Raising a lower bound with many small moment matrices: 5 electrons in 5 orbitals of HOCH₂···H···AlH₂ with H1 1.32 Å from C and 1.78 Å from Al

The reacting complex HOCH₂···H···AlH₂, with H1 1.32 Å from C and 1.78 Å from Al, in a straight line. We keep 5 electrons in 5 localized ROHF/cc-pVDZ orbitals of the doublet, and freeze the other 28. Filled in the mean field: 1 = σ(C–H1–Al), 2 = p(O). Half filled: 3 = sp(C) − sp(Al). Empty: 4 = p(Al), 5 = σ*(C–H1–Al).

Let a_p and b_p remove an up and a down electron from orbital p, and E_pq = a_p†a_q + b_p†b_q. Then H = Σ h_pq E_pq + ½ Σ (pq|rs) (E_pq E_rs − δ_qr E_ps) is defined by these rounded integrals, with h_pq = h_qp and (pq|rs) = (qp|rs) = (rs|pq). Any others are set to zero. That can drop small repulsion integrals. With that and the rounding, this H is only a model of the active space. Energies are in millihartree.
h11 = −2038, h22 = −1979, h33 = −1342, h44 = −900, h55 = −1211, h12 = 56, h13 = −166, h14 = −7, h15 = 101, h23 = −16, h24 = −1, h25 = 14, h34 = −12, h35 = −238, h45 = −6
(11|11) = 573, (11|22) = 256, (11|33) = 378, (11|44) = 227, (11|55) = 530, (22|22) = 745, (22|33) = 220, (22|44) = 134, (22|55) = 257, (33|33) = 333, (33|44) = 256, (33|55) = 361, (44|44) = 313, (44|55) = 231, (55|55) = 525
(12|12) = 3, (13|13) = 85, (14|14) = 6, (15|15) = 124, (23|23) = 10, (25|25) = 8, (34|34) = 27, (35|35) = 69, (45|45) = 11
(11|12) = 5, (11|13) = 60, (11|14) = 4, (11|15) = −96, (11|23) = −19, (11|25) = −27, (11|34) = 5, (11|35) = 75, (22|12) = −10, (22|13) = 49, (22|15) = 20, (22|23) = 57, (22|25) = 39, (22|34) = 3, (22|35) = 66, (33|12) = 3, (33|13) = 8, (33|15) = −12, (33|23) = −15, (33|25) = −11, (33|35) = 23, (44|12) = 7, (44|13) = −43, (44|15) = −13, (44|23) = −12, (44|35) = −43, (55|12) = 5, (55|13) = 51, (55|14) = 4, (55|15) = −93, (55|23) = −17, (55|25) = −26, (55|34) = 3, (55|35) = 72
(12|13) = −11, (12|15) = −14, (12|35) = −8, (13|15) = 36, (13|25) = −7, (13|35) = 63, (14|34) = −12, (14|45) = 6, (15|25) = 6, (15|35) = 23, (15|45) = 3, (23|25) = 7, (25|35) = −8, (34|35) = 3, (34|45) = −16

E₀ is the lowest energy of this finite-basis H for 5 electrons with total spin 1/2. ⟨H⟩ is linear in the moments γ_pq = ⟨E_pq⟩ and Γ(pq|rs) = ⟨E_pq E_rs⟩ − δ_qr γ_ps, the spin-free one- and two-electron reduced density matrices (RDMs). As H is real, we can take the state to be real, with γ_pq = γ_qp and Γ(pq|rs) = Γ(rs|pq) = Γ(qp|sr). Minimizing ⟨H⟩ over all values of the moments that meet a chosen set of necessary conditions is a semidefinite program, and gives a lower bound (the variational 2-RDM method, or bootstrap).

Our operators are the excitations E_pq, the triplet excitations M_pq = √6 b_p†a_q, the singlet pairs S_pq = b_q a_p + b_p a_q, the triplet pairs T_pq = √6 a_q a_p, the hole pairs S† and T†, and c_p = √2 a_p and c†. The square roots only clear fractions. Averaging a state over all directions of its spin leaves γ and Γ unchanged, so we always do so, for trial states too. Then γ and Γ determine the averages of our operators' products, through ⟨a_p†a_q⟩ = γ_pq/2, ⟨a_p†b_r†b_s a_q⟩ = [2Γ(pq|rs) + Γ(ps|rq)]/6 and ⟨a_p†a_r†a_s a_q⟩ = [Γ(pq|rs) − Γ(ps|rq)]/6, and the same with a and b exchanged.

The N-representability conditions that we impose are:
- Sum rules, two for the number of electrons and one for the total spin: Σ γ_pp = 5, Σ_r Γ(pq|rr) = 4γ_pq and Σ Γ(pq|qp) = −4.
- The square O†O has ⟨O†O⟩ ≥ 0 for every real combination O of the operators in a chosen basis, so that their moment matrix ⟨A†B⟩ is positive semidefinite. It has a block for each type of operator, and the constant 1 counts as type E. Complete blocks give the P (S, T), Q (S†, T†) and G (E, M) conditions.

For a cubic operator O, the three-body terms cancel in the anticommutator {O†, O} = O†O + OO†, which we take as its square. So ⟨{O†, O}⟩ ≥ 0 is one more condition on the same moments (Erdahl). Cubic operators in the basis get blocks of their own, with entries ⟨{A†, B}⟩. The blocks Ec and Ma hold the products E_pq c_r (spin 1/2) and M_pq a_r (spin 3/2), and if complete they give the T2 condition. Sc and Ta hold S_pq c_r (spin 1/2) and T_pq a_r (spin 3/2), and give T1. Not all are independent, as S_pq c_r + S_qr c_p + S_rp c_q = 0.

This H is small enough to diagonalize, so we do that first. To make a trial state, we take the main kets of the exact lowest state, and optimize and round their amplitudes. This trial state, which we don't normalize, gives an upper bound. In its kets, pq creates the singlet pair a_p†b_q† + a_q†b_p†, pp creates a_p†b_p†, and a lone p creates a_p†.
ψ = 1000|11 22 3⟩ − 83|11 22 4⟩ − 83|22 55 3⟩ + 81|22 35 1⟩ + 38|15 22 3⟩ + 29|22 33 5⟩ + 17|22 55 1⟩ − 15|22 44 1⟩ − 13|13 22 4⟩ + 7|12 55 3⟩ + 7|22 55 4⟩ − 6|22 34 1⟩ − 6|22 44 3⟩ − 5|11 22 5⟩ + 5|11 35 2⟩ + 5|22 33 4⟩ + 5|22 35 4⟩ − 5|25 33 1⟩ − 4|11 55 2⟩ − 4|11 55 3⟩ + 3|11 24 3⟩ + 3|11 33 5⟩
Its energy is U ≈ −5959.277, and its correlation energy, counted from its first ket, is 20. The orbitals hold 1.97, 2.00, 0.99, 0.01 and 0.02 electrons, each rounded separately. By the gap we mean U minus the lower bound, and by a gain or loss a rise or fall of the lower bound. We also use E₀ to judge our progress and decide when to stop.

We start with every linear and quadratic operator in the basis. The bound is then −5961.179.

Small matrices are cheaper than large ones, so instead of enlarging that basis we now choose small sets of operators of one type, and require each set's own moment matrix to be positive semidefinite. Sets may overlap. A step can start a new set, extend one, or merge two, and its cost is the number of new entries below the diagonal. At each step we look for moves that would rule out the current minimizer, and shortlist them by cheap estimates that use ψ. We try each candidate by solving again, and keep the one that gains most for its cost. Those that we show or work through are picked afterwards: the best of each sort of move, and a random sample of the others. Choices are made before rounding, and ties or very near ties are broken arbitrarily. Gains, losses and computed bounds follow from the rounded gaps, so a very small gain or loss shows as zero. Moments, matrix entries, weights and other diagnostics are each rounded from unrounded values, so they can disagree in the last digits, or show as zero when small. Numbers are computed in floating point unless they are called proved. Proved bounds are rounded outwards, and the windows between them come from the printed numbers, as do percentages. By the minimizer we mean the optimal moments, taken near their analytic centre if they aren't unique.

Steps 1 to 6, showing only what we keep:
step | gap | choice | cost | gain
1 | 1.902 | start {M11a3, M13a5} | 1 | 0.169
2 | 1.733 | start {S11c3, S13c5, S55c3} | 3 | 0.234
3 | 1.499 | add M51a3 to {M11a3, M13a5} | 2 | 0.121
4 | 1.378 | start {S11c5, S55c3} | 1 | 0.080
5 | 1.298 | add S33c5 to {S11c3, S13c5, S55c3} | 3 | 0.121
6 | 1.177 | merge {S11c5, S55c3} and {S11c3, S13c5, S33c5, S55c3} | 3 | 0.140

The dual solution is a certificate: it writes ⟨H⟩ as the bound plus nonnegative terms, such as weighted squares. A term's slack is its value in ψ, so the slacks add up to the gap and show where the bound, or ψ, falls short. In a tight certificate, an operator's square can therefore have a large weight only if the operator nearly annihilates ψ. A certificate's split into squares isn't unique, so squares that we quote in different places can come from different splits.

Step 7. The gap is 1.037. We try 18 candidates, and show 5.
Slack in each block or other part of the certificate, leaving out any that rounds to zero: E 0.20, M 0.25, S 0.32, S† 0.07, T 0.01, T† 0.01, Ma 0.10, Sc 0.08.
Terms with most slack, taking at most one from each block: the square of S35 + 0.73 S55 + 0.52 S33 − 0.5 S44 + … with weight 19 has 0.19; the square of M15 + 0.11 M35 − 0.08 M51 − 0.08 M33 + … with weight 185 has 0.18.
The minimizer has γ13 = −0.012 (−0.003 in ψ; coefficient −332 in ⟨H⟩, counting every term with this moment). For A = S11c5, B = S13c5, C = S11c4 and D = S11c3,
⟨{A†, A}⟩ = 8 − 8γ11 − 4γ55 + 4Γ(11|11) + 4Γ(11|55) = 0.00468
⟨{A†, B}⟩ = −4γ13 + 4Γ(11|13) + 2Γ(13|55) = 0.00845, ⟨{B†, B}⟩ = 4 − 2γ11 − 2γ33 − 2γ55 + 2Γ(11|33) + Γ(11|55) + 2Γ(13|31) + Γ(33|55) = 0.02890
⟨{A†, C}⟩ = −4γ45 + 4Γ(11|45) = −0.0044, ⟨{B†, C}⟩ = 2Γ(13|45) = 0.0257, ⟨{C†, C}⟩ = 8 − 8γ11 − 4γ44 + 4Γ(11|11) + 4Γ(11|44) = 0.098
⟨{A†, D}⟩ = −4γ35 + 4Γ(11|35) = −0.0216, ⟨{B†, D}⟩ = 2γ15 − 2Γ(11|15) + 2Γ(13|35) = −0.2583, ⟨{C†, D}⟩ = −4γ34 + 4Γ(11|34) = −0.384, ⟨{D†, D}⟩ = 8 − 8γ11 − 4γ33 + 4Γ(11|11) + 4Γ(11|33) = 3.93
So O = A − 0.6B + 0.11C − 0.02D has ⟨{O†, O}⟩ = −0.00030, against 0.0020 in ψ.
candidate | a violated O | ⟨{O†, O}⟩ | in ψ | cost | gain
add M31a4 to {M11a3, M13a5, M51a3} | M11a3 + 0.1 M31a4 + 0.04 M13a5 − 0.04 M51a3 | −0.00024 | 0.0027 | 3 | 0.009
add M41a3 to {M11a3, M13a5, M51a3} | M11a3 + 0.04 M13a5 − 0.04 M51a3 + 0.01 M41a3 | −0.00036 | 0.0022 | 3 | 0.012
add S11c4 to {S11c3, S11c5, S13c5, S33c5, S55c3} | S13c5 − 0.8 S11c5 − 0.13 S11c4 + 0.04 S11c3 − 0.03 S55c3 | −0.00091 | 0.0029 | 5 | 0.021
add S44c5 to {S11c3, S11c5, S13c5, S33c5, S55c3} | S11c5 − 0.7 S13c5 − 0.04 S11c3 + 0.02 S44c5 | −0.0038 | 0.0018 | 5 | 0.124
start {E31c1, E35c1, E35c5} | E35c1 + 0.1 E31c1 − 0.1 E35c5 | −0.0047 | 0.0039 | 3 | 0.057
We add S44c5 to {S11c3, S11c5, S13c5, S33c5, S55c3}.

Step 8. The gap is 0.913. We try 19 candidates, and show 6.
The minimizer has Γ(11|34) = −0.191 (−0.162 in ψ; coefficient 10 in ⟨H⟩) and γ44 = 0.013 (0.008 in ψ). For A = S11c4, B = S11c3, C = S55c4 and D = S35c4,
⟨{A†, A}⟩ = 8 − 8γ11 − 4γ44 + 4Γ(11|11) + 4Γ(11|44) = 0.0973
⟨{A†, B}⟩ = −4γ34 + 4Γ(11|34) = −0.379, ⟨{B†, B}⟩ = 8 − 8γ11 − 4γ33 + 4Γ(11|11) + 4Γ(11|33) = 3.93
⟨{A†, C}⟩ = 4Γ(15|15) = −0.677, ⟨{B†, C}⟩ = 0, ⟨{C†, C}⟩ = 8 − 4γ44 − 8γ55 + 4Γ(44|55) + 4Γ(55|55) = 7.82
⟨{A†, D}⟩ = 4Γ(13|15) = −0.117, ⟨{B†, D}⟩ = −2Γ(14|15) = 0.02, ⟨{C†, D}⟩ = −4γ35 + 2Γ(35|44) + 4Γ(35|55) = 0.01, ⟨{D†, D}⟩ = 4 − 2γ33 − 2γ44 − 2γ55 + Γ(33|44) + 2Γ(33|55) + 2Γ(35|53) + Γ(44|55) = 1.99
So O = A + 0.1B + 0.09C + 0.06D has ⟨{O†, O}⟩ = −0.0042, against 0.0022 in ψ.
candidate | a violated O | ⟨{O†, O}⟩ | in ψ | cost | gain
add M13a4 to {M11a3, M13a5, M51a3} | M11a3 + 0.04 M13a5 − 0.04 M51a3 − 0.01 M13a4 | −0.00031 | 0.0023 | 3 | 0.011
add S15c3 to {S11c3, S11c5, S13c5, S33c5, S44c5, S55c3} | S13c5 + S15c3 + 0.06 S11c3 − 0.06 S55c3 | −0.0043 | 0.0016 | 6 | 0.100
add S33c1 to {S11c3, S11c5, S13c5, S33c5, S44c5, S55c3} | S13c5 − 0.23 S33c1 + 0.11 S33c5 + 0.06 S11c3 − 0.05 S55c3 − 0.01 S44c5 | −0.00059 | 0.00079 | 6 | 0.021
add S34c5 to {S11c3, S11c5, S13c5, S33c5, S44c5, S55c3} | S33c5 + 0.8 S11c5 − 0.6 S13c5 − 0.2 S34c5 − 0.06 S11c3 + 0.03 S44c5 | −0.0052 | 0.0070 | 6 | 0.023
start {S11c3, S11c4, S35c4, S55c4} | S11c4 + 0.1 S11c3 + 0.09 S55c4 + 0.06 S35c4 | −0.0042 | 0.0022 | 6 | 0.014
start {S11c3, S35c1, S55c3} | S35c1 − 0.06 S11c3 + 0.06 S55c3 | −0.0043 | 0.0016 | 3 | 0.050
We add S15c3 to {S11c3, S11c5, S13c5, S33c5, S44c5, S55c3}.

Step 9. The gap is 0.813. We try 19 candidates, and show 7.
candidate | a violated O | ⟨{O†, O}⟩ | in ψ | cost | gain
add M13a4 to {M11a3, M13a5, M51a3} | M11a3 + 0.04 M13a5 − 0.04 M51a3 − 0.01 M13a4 | −0.00027 | 0.0023 | 3 | 0.008
add M31a5 to {M11a3, M13a5, M51a3} | M11a3 − 0.4 M31a5 + 0.04 M13a5 − 0.04 M51a3 | −0.00049 | 0.0017 | 3 | 0.015
add S33c2 to {S11c3, S11c5, S13c5, S15c3, S33c5, S44c5, S55c3} | S11c5 − 0.6 S33c2 + 0.2 S33c5 − 0.04 S55c3 + 0.01 S44c5 | −0.0016 | 0.0041 | 7 | 0.039
add S34c5 to {S11c3, S11c5, S13c5, S15c3, S33c5, S44c5, S55c3} | S33c5 + 0.9 S11c5 − 0.6 S13c5 − 0.2 S34c5 − 0.06 S11c3 + 0.03 S44c5 | −0.0067 | 0.0069 | 7 | 0.021
add S45c1 to {S11c3, S11c5, S13c5, S15c3, S33c5, S44c5, S55c3} | S13c5 + 0.4 S45c1 + 0.1 S33c5 + 0.06 S11c3 − 0.06 S55c3 − 0.02 S44c5 | −0.0014 | 0.0025 | 7 | 0.019
add S55c1 to {S11c3, S11c5, S13c5, S15c3, S33c5, S44c5, S55c3} | S11c5 − 0.8 S13c5 + 0.7 S55c1 − 0.06 S11c3 + 0.02 S44c5 | −0.0053 | 0.0026 | 7 | 0.101
start {M11a3, M51a5, M53a5} | M53a5 + 0.8 M11a3 + 0.2 M51a5 | −0.0016 | 0.0027 | 3 | 0.008
We add S55c1 to {S11c3, S11c5, S13c5, S15c3, S33c5, S44c5, S55c3}.

Step 10. The gap is 0.712. We try 18 candidates, and show 6.
Terms with most slack: the square of M15 + 0.09 M25 − 0.08 M22 − 0.08 M33 + … with weight 173 has 0.12; the square of M11a3 + 0.04 M13a5 − 0.04 M51a3 with weight 51 has 0.12.
The minimizer has Γ(55|55) = 0.0154 (0.0143 in ψ). For A = M11a3, B = M53a5, C = M51a5 and D = M33a5,
⟨{A†, A}⟩ = 3γ11 − 3Γ(11|11) − Γ(11|33) − 2Γ(13|31) = 0.0107
⟨{A†, B}⟩ = Γ(11|55) + 2Γ(15|51) = −0.00934, ⟨{B†, B}⟩ = 3γ55 − Γ(33|55) − 2Γ(35|53) − 3Γ(55|55) = 0.0098
⟨{A†, C}⟩ = −Γ(13|55) − 2Γ(15|53) = −0.0047, ⟨{B†, C}⟩ = −Γ(13|55) − 2Γ(15|53) = −0.0047, ⟨{C†, C}⟩ = 3γ55 − Γ(11|55) − 2Γ(15|51) − 3Γ(55|55) = 0.0395
⟨{A†, D}⟩ = Γ(11|35) + 2Γ(13|51) = 0.000, ⟨{B†, D}⟩ = 3γ35 − 3Γ(33|35) − 3Γ(35|55) = −0.014, ⟨{C†, D}⟩ = −2Γ(13|35) − Γ(15|33) = 0.261, ⟨{D†, D}⟩ = 3γ33 − 3Γ(33|33) − Γ(33|55) − 2Γ(35|53) = 2.95
So O = A + B + 0.5C − 0.04D has ⟨{O†, O}⟩ = −0.0023, against 0.0027 in ψ.
candidate | a violated O | ⟨{O†, O}⟩ | in ψ | cost | gain
add M31a5 to {M11a3, M13a5, M51a3} | M11a3 − 0.2 M31a5 + 0.04 M13a5 − 0.04 M51a3 | −0.00013 | 0.0018 | 3 | 0.004
add M53a4 to {M11a3, M13a5, M51a3} | M11a3 − 0.1 M53a4 + 0.04 M13a5 − 0.04 M51a3 | −0.00013 | 0.0024 | 3 | 0.007
add M53a5 to {M11a3, M13a5, M51a3} | M11a3 − 0.4 M53a5 + 0.054 M13a5 − 0.054 M51a3 | −0.00021 | 0.0028 | 3 | 0.006
add S33c1 to {S11c3, S11c5, S13c5, S15c3, S33c5, S44c5, S55c1, S55c3} | S15c3 + 0.9 S13c5 − 0.7 S33c1 + 0.06 S11c3 − 0.04 S55c3 | −0.0050 | 0.0018 | 8 | 0.092
add S33c2 to {S11c3, S11c5, S13c5, S15c3, S33c5, S44c5, S55c1, S55c3} | S11c5 − S33c2 + 0.3 S13c5 + 0.2 S33c5 − 0.06 S55c3 | −0.0024 | 0.0081 | 8 | 0.058
start {M11a3, M33a5, M51a5, M53a5} | M11a3 + M53a5 + 0.5 M51a5 − 0.04 M33a5 | −0.0023 | 0.0027 | 6 | 0.025
We add S33c1 to {S11c3, S11c5, S13c5, S15c3, S33c5, S44c5, S55c1, S55c3}.

Step 11. The gap is 0.620. We try 18 candidates, and show 7.
Slack by part: E 0.12, M 0.14, S 0.07, S† 0.04, T† 0.02, Ma 0.11, Sc 0.12.
candidate | a violated O | ⟨{O†, O}⟩ | in ψ | cost | gain
add M31a3 to {M11a3, M13a5, M51a3} | M11a3 + 0.04 M13a5 − 0.04 M51a3 − 0.01 M31a3 | −0.00015 | 0.0027 | 3 | 0.004
add M31a4 to {M11a3, M13a5, M51a3} | M11a3 + 0.05 M31a4 + 0.04 M13a5 − 0.04 M51a3 | −0.00014 | 0.0024 | 3 | 0.004
add M31a5 to {M11a3, M13a5, M51a3} | M11a3 − 0.5 M31a5 + 0.04 M13a5 − 0.04 M51a3 | −0.00087 | 0.0018 | 3 | 0.029
add M41a3 to {M11a3, M13a5, M51a3} | M11a3 + 0.04 M13a5 − 0.04 M51a3 + 0.01 M41a3 | −0.00054 | 0.0022 | 3 | 0.019
add S22c1 to {S11c3, S11c5, S13c5, S15c3, S33c1, S33c5, S44c5, S55c1, S55c3} | S11c5 − 0.67 S13c5 + 0.6 S55c1 − 0.048 S11c3 + 0.019 S44c5 + 0.007 S22c1 | −0.000059 | 0.0018 | 9 | 0.018
start {M11a3, M31a5, M51a5, M53a5} | M53a5 + 0.9 M11a3 − 0.6 M31a5 + 0.2 M51a5 | −0.0024 | 0.0020 | 6 | 0.027
start {M11a3, M31a5, M53a5} | M53a5 + 0.9 M11a3 − 0.8 M31a5 | −0.0014 | 0.0029 | 3 | 0.005
We add M31a5 to {M11a3, M13a5, M51a3}.

Step 12. The gap is 0.591. We try 19 candidates, and show 6.
The minimizer has Γ(11|14) = 0.033 (0.017 in ψ; coefficient 8 in ⟨H⟩). For A = M11a3, B = M13a5, C = M51a3 and D = M41a3,
⟨{A†, A}⟩ = 3γ11 − 3Γ(11|11) − Γ(11|33) − 2Γ(13|31) = 0.01111
⟨{A†, B}⟩ = 3Γ(11|15) + Γ(13|35) − Γ(15|33) = −0.1375, ⟨{B†, B}⟩ = 3γ11 − 2Γ(11|33) − 2Γ(11|55) − Γ(13|31) − Γ(15|51) + Γ(33|55) − Γ(35|53) = 2.99
⟨{A†, C}⟩ = 3γ15 − 3Γ(11|15) − Γ(13|35) − 2Γ(15|33) = 0.1350, ⟨{B†, C}⟩ = 3Γ(15|15) = −0.495, ⟨{C†, C}⟩ = 3γ55 + Γ(11|33) − 2Γ(11|55) − Γ(13|31) − Γ(15|51) − 2Γ(33|55) − Γ(35|53) = 2.94
⟨{A†, D}⟩ = 3γ14 − 3Γ(11|14) − Γ(13|34) − 2Γ(14|33) = −0.0442, ⟨{B†, D}⟩ = 3Γ(14|15) = −0.02, ⟨{C†, D}⟩ = 3γ45 − 2Γ(11|45) − Γ(14|51) − 2Γ(33|45) − Γ(34|53) = 0.00, ⟨{D†, D}⟩ = 3γ44 + Γ(11|33) − 2Γ(11|44) − Γ(13|31) − Γ(14|41) − 2Γ(33|44) − Γ(34|43) = 2.93
So O = A + 0.04B − 0.04C + 0.015D has ⟨{O†, O}⟩ = −0.00031, against 0.0024 in ψ.
candidate | a violated O | ⟨{O†, O}⟩ | in ψ | cost | gain
add M11a5 to {M11a3, M13a5, M31a5, M51a3} | M11a3 − 0.8 M31a5 − 0.1 M11a5 + 0.04 M13a5 − 0.04 M51a3 | −0.00032 | 0.0024 | 4 | 0.008
add M41a3 to {M11a3, M13a5, M31a5, M51a3} | M11a3 − 0.3 M31a5 + 0.04 M13a5 − 0.04 M51a3 + 0.02 M41a3 | −0.00060 | 0.0022 | 4 | 0.023
add M43a5 to {M11a3, M13a5, M31a5, M51a3} | M11a3 − 0.5 M31a5 − 0.07 M43a5 + 0.04 M13a5 − 0.04 M51a3 | −0.00022 | 0.0019 | 4 | 0.009
add S23c5 to {S11c3, S11c5, S13c5, S15c3, S33c1, S33c5, S44c5, S55c1, S55c3} | S11c5 + 0.84 S13c5 + 0.2 S23c5 + 0.2 S33c5 − 0.08 S55c3 + 0.04 S11c3 | −0.00094 | 0.0013 | 9 | 0.029
add S35c2 to {S11c3, S11c5, S13c5, S15c3, S33c1, S33c5, S44c5, S55c1, S55c3} | S11c5 + 0.85 S13c5 + 0.2 S33c5 − 0.075 S55c3 − 0.07 S35c2 + 0.045 S11c3 | −0.00012 | 0.00090 | 9 | 0.012
start {M13a5, M51a3, M51a5, M53a5} | M53a5 + 0.2 M51a5 − 0.04 M13a5 + 0.04 M51a3 | −0.0017 | 0.0011 | 6 | 0.021
We add M41a3 to {M11a3, M13a5, M31a5, M51a3}.

Step 13. The gap is 0.568. We try 19 candidates, and show 5.
The minimizer has Γ(55|55) = 0.0152 (0.0143 in ψ) and Γ(35|53) = −0.0016 (−0.0022 in ψ; coefficient 69 in ⟨H⟩). For A = M53a5, B = M51a5, C = M13a5 and D = M51a3,
⟨{A†, A}⟩ = 3γ55 − Γ(33|55) − 2Γ(35|53) − 3Γ(55|55) = 0.0090
⟨{A†, B}⟩ = −Γ(13|55) − 2Γ(15|53) = −0.0042, ⟨{B†, B}⟩ = 3γ55 − Γ(11|55) − 2Γ(15|51) − 3Γ(55|55) = 0.040
⟨{A†, C}⟩ = 3γ15 − Γ(13|35) − 2Γ(15|33) − 3Γ(15|55) = 0.123, ⟨{B†, C}⟩ = −3Γ(13|15) = 0.086, ⟨{C†, C}⟩ = 3γ11 − 2Γ(11|33) − 2Γ(11|55) − Γ(13|31) − Γ(15|51) + Γ(33|55) − Γ(35|53) = 2.99
⟨{A†, D}⟩ = Γ(13|35) − Γ(15|33) + 3Γ(15|55) = −0.126, ⟨{B†, D}⟩ = Γ(11|35) − Γ(13|51) − 3Γ(35|55) = −0.022, ⟨{C†, D}⟩ = 3Γ(15|15) = −0.49, ⟨{D†, D}⟩ = 3γ55 + Γ(11|33) − 2Γ(11|55) − Γ(13|31) − Γ(15|51) − 2Γ(33|55) − Γ(35|53) = 2.94
So O = A + 0.2B − 0.04C + 0.04D has ⟨{O†, O}⟩ = −0.0017, against 0.0011 in ψ.
candidate | a violated O | ⟨{O†, O}⟩ | in ψ | cost | gain
add M11a5 to {M11a3, M13a5, M31a5, M41a3, M51a3} | M11a3 − 0.7 M31a5 − 0.1 M11a5 + 0.04 M13a5 − 0.04 M51a3 + 0.01 M41a3 | −0.00029 | 0.0022 | 5 | 0.007
add M31a4 to {M11a3, M13a5, M31a5, M41a3, M51a3} | M11a3 − 0.4 M31a5 + 0.1 M31a4 + 0.04 M13a5 − 0.04 M51a3 + 0.01 M41a3 | −0.00035 | 0.0020 | 5 | 0.012
add S33c2 to {S11c3, S11c5, S13c5, S15c3, S33c1, S33c5, S44c5, S55c1, S55c3} | S11c5 + 0.8 S13c5 − 0.4 S33c2 + 0.2 S33c5 − 0.08 S55c3 + 0.04 S11c3 | −0.00094 | 0.0016 | 9 | 0.031
add S44c3 to {S11c3, S11c5, S13c5, S15c3, S33c1, S33c5, S44c5, S55c1, S55c3} | (no short one found with round coefficients and a sizeable violation) | – | – | 9 | 0.008
start {M13a5, M51a3, M51a5, M53a5} | M53a5 + 0.2 M51a5 − 0.04 M13a5 + 0.04 M51a3 | −0.0017 | 0.0011 | 6 | 0.018
We add S33c2 to {S11c3, S11c5, S13c5, S15c3, S33c1, S33c5, S44c5, S55c1, S55c3}.

Step 14. The gap is 0.537. We try 21 candidates, and show 7.
The minimizer has Γ(55|55) = 0.0151 (0.0143 in ψ). For A = M53a5, B = M11a3, C = M31a5 and D = M51a5,
⟨{A†, A}⟩ = 3γ55 − Γ(33|55) − 2Γ(35|53) − 3Γ(55|55) = 0.00953
⟨{A†, B}⟩ = Γ(11|55) + 2Γ(15|51) = −0.00951, ⟨{B†, B}⟩ = 3γ11 − 3Γ(11|11) − Γ(11|33) − 2Γ(13|31) = 0.01146
⟨{A†, C}⟩ = −3Γ(13|53) = 0.00073, ⟨{B†, C}⟩ = −3Γ(13|53) = 0.00073, ⟨{C†, C}⟩ = 3γ33 − 2Γ(11|33) + Γ(11|55) − Γ(13|31) − Γ(15|51) − 2Γ(33|55) − Γ(35|53) = 0.0025
⟨{A†, D}⟩ = −Γ(13|55) − 2Γ(15|53) = −0.0044, ⟨{B†, D}⟩ = −Γ(13|55) − 2Γ(15|53) = −0.0044, ⟨{C†, D}⟩ = 3γ35 − 2Γ(11|35) − Γ(13|51) − 3Γ(35|55) = −0.0001, ⟨{D†, D}⟩ = 3γ55 − Γ(11|55) − 2Γ(15|51) − 3Γ(55|55) = 0.040
So O = A + 0.9B − 0.5C + 0.2D has ⟨{O†, O}⟩ = −0.00079, against 0.0019 in ψ.
candidate | a violated O | ⟨{O†, O}⟩ | in ψ | cost | gain
add M13a4 to {M11a3, M13a5, M31a5, M41a3, M51a3} | M11a3 − 0.4 M31a5 + 0.04 M13a5 − 0.04 M51a3 + 0.01 M41a3 − 0.007 M13a4 | −0.00014 | 0.0016 | 5 | 0.005
add M31a3 to {M11a3, M13a5, M31a5, M41a3, M51a3} | M11a3 − 0.4 M31a5 + 0.04 M13a5 − 0.04 M51a3 − 0.01 M31a3 + 0.01 M41a3 | −0.00049 | 0.0019 | 5 | 0.015
add S12c3 to {S11c3, S11c5, S13c5, S15c3, S33c1, S33c2, S33c5, S44c5, S55c1, S55c3} | (no short one found with round coefficients and a sizeable violation) | – | – | 10 | 0.008
add S12c5 to {S11c3, S11c5, S13c5, S15c3, S33c1, S33c2, S33c5, S44c5, S55c1, S55c3} | (no short one found with round coefficients and a sizeable violation) | – | – | 10 | 0.011
add S15c2 to {S11c3, S11c5, S13c5, S15c3, S33c1, S33c2, S33c5, S44c5, S55c1, S55c3} | S15c2 − 0.5 S11c5 + 0.3 S33c2 − 0.05 S33c5 + 0.02 S55c3 − 0.004 S44c5 | −0.00013 | 0.00035 | 10 | 0.001
add S25c3 to {S11c3, S11c5, S13c5, S15c3, S33c1, S33c2, S33c5, S44c5, S55c1, S55c3} | (no short one found with round coefficients and a sizeable violation) | – | – | 10 | 0.008
start {M11a3, M31a5, M51a5, M53a5} | M53a5 + 0.9 M11a3 − 0.5 M31a5 + 0.2 M51a5 | −0.00079 | 0.0019 | 6 | 0.003
We add M31a3 to {M11a3, M13a5, M31a5, M41a3, M51a3}.

Step 15. The gap is 0.522. We try 22 candidates, and show 4.
Terms with most slack: the square of M15 − 0.08 M33 − 0.08 M51 + 0.04 M21 + … with weight 152 has 0.09; the square of M11a3 − 0.46 M31a5 + 0.04 M13a5 − 0.04 M51a3 + … with weight 51 has 0.09; the square of S13c5 + 0.32 S15c3 − 0.3 S55c1 − 0.22 S11c5 + … with weight 105 has 0.08.
candidate | a violated O | ⟨{O†, O}⟩ | in ψ | cost | gain
add M12a3 to {M11a3, M13a5, M31a3, M31a5, M41a3, M51a3} | (no short one found with round coefficients and a sizeable violation) | – | – | 6 | 0.004
add S22c5 to {S11c3, S11c5, S13c5, S15c3, S33c1, S33c2, S33c5, S44c5, S55c1, S55c3} | S11c5 + 0.8 S13c5 + 0.17 S33c5 − 0.1 S22c5 − 0.07 S55c3 + 0.043 S11c3 | −0.00031 | 0.0010 | 10 | 0.028
add S23c5 to {S11c3, S11c5, S13c5, S15c3, S33c1, S33c2, S33c5, S44c5, S55c1, S55c3} | S11c5 + 0.9 S13c5 + 0.2 S33c5 + 0.16 S23c5 − 0.08 S55c3 + 0.046 S11c3 | −0.00022 | 0.00094 | 10 | 0.010
add S25c3 to {S11c3, S11c5, S13c5, S15c3, S33c1, S33c2, S33c5, S44c5, S55c1, S55c3} | (no short one found with round coefficients and a sizeable violation) | – | – | 10 | 0.006
We add S22c5 to {S11c3, S11c5, S13c5, S15c3, S33c1, S33c2, S33c5, S44c5, S55c1, S55c3}.

Step 16. The gap is 0.494. We try 21 candidates, and show 6.
candidate | a violated O | ⟨{O†, O}⟩ | in ψ | cost | gain
add M12a3 to {M11a3, M13a5, M31a3, M31a5, M41a3, M51a3} | (no short one found with round coefficients and a sizeable violation) | – | – | 6 | 0.005
add M34a5 to {M11a3, M13a5, M31a3, M31a5, M41a3, M51a3} | (no short one found with round coefficients and a sizeable violation) | – | – | 6 | 0.003
add M53a4 to {M11a3, M13a5, M31a3, M31a5, M41a3, M51a3} | (no short one found with round coefficients and a sizeable violation) | – | – | 6 | 0.003
add S15c4 to {S11c3, S11c5, S13c5, S15c3, S22c5, S33c1, S33c2, S33c5, S44c5, S55c1, S55c3} | (no short one found with round coefficients and a sizeable violation) | – | – | 11 | 0.001
add S25c3 to {S11c3, S11c5, S13c5, S15c3, S22c5, S33c1, S33c2, S33c5, S44c5, S55c1, S55c3} | (no short one found with round coefficients and a sizeable violation) | – | – | 11 | 0.009
add S34c5 to {S11c3, S11c5, S13c5, S15c3, S22c5, S33c1, S33c2, S33c5, S44c5, S55c1, S55c3} | S13c5 − 0.57 S33c5 + 0.12 S34c5 + 0.07 S11c3 − 0.06 S55c3 − 0.02 S44c5 | −0.0012 | 0.0024 | 11 | 0.023
We add S34c5 to {S11c3, S11c5, S13c5, S15c3, S22c5, S33c1, S33c2, S33c5, S44c5, S55c1, S55c3}.

Steps 17 and 18, showing only what we keep:
step | gap | choice | cost | gain
17 | 0.471 | add M21a2 to {M11a3, M13a5, M31a3, M31a5, M41a3, M51a3} | 6 | 0.006
18 | 0.465 | add S22c1 to {S11c3, S11c5, S13c5, S15c3, S22c5, S33c1, S33c2, S33c5, S34c5, S44c5, S55c1, S55c3} | 12 | 0.013

We stop here to keep the program small. We end with 2 sets and 99 entries, for which the bound is −5959.729 and the gap is 0.452:
set | loss if removed
M11a3, M13a5, M21a2, M31a3, M31a5, M41a3, M51a3 | 0.233
S11c3, S11c5, S13c5, S15c3, S22c1, S22c5, S33c1, S33c2, S33c5, S34c5, S44c5, S55c1, S55c3 | 1.193

Completing every cubic block would leave a gap of 0.082.

The sum-of-squares certificate for the conditions that we chose, rounded to rational numbers and verified in exact arithmetic, proves E₀ ≥ −5959.730. These are some of its main squares:
weight | operator | slack
255 | E15 + 0.11 E13 − 0.1 E33 + 0.25 + … | 0.026
154 | M15 − 0.08 M33 − 0.08 M51 + 0.05 M21 + … | 0.084
23 | S55 + 0.23 S33 − 0.18 S45 − 0.15 S35 + … | 0.004
134 | S13c5 + 0.27 S15c3 − 0.21 S55c1 − 0.15 S33c1 + … | 0.072
64 | S11c5 + 0.3 S55c1 − 0.24 S33c2 + 0.13 S33c5 + … | 0.054
50 | M11a3 − 0.51 M31a5 − 0.24 M21a2 + 0.04 M13a5 + … | 0.087
To see why M15 and M51 go together, note that M15|22 55 3⟩ = −M51|11 22 3⟩. These kets have amplitudes −83 and 1000 in ψ, so they cancel in M15 − 0.083 M51. Its square averages to 0.023 in ψ, against 0.064 for M15 alone.
Since S11c5 takes an electron from the nearly empty σ*(C–H1–Al), and its adjoint puts an electron into the nearly full σ(C–H1–Al), both nearly annihilate ψ, and its square averages to only 0.0045 there.
Since M31a5 takes an electron from the nearly empty σ*(C–H1–Al), and its adjoint puts an electron into the nearly full σ(C–H1–Al), both nearly annihilate ψ, and its square averages to only 0.0041 there.

With the trial state, we have proved −5959.730 ≤ E₀ ≤ −5959.276, a window of 0.454, or 2.3% of ψ's correlation energy. Our earlier diagonalization gave E₀ ≈ −5959.313, so the lower bound is off by 0.417 and the upper by 0.037.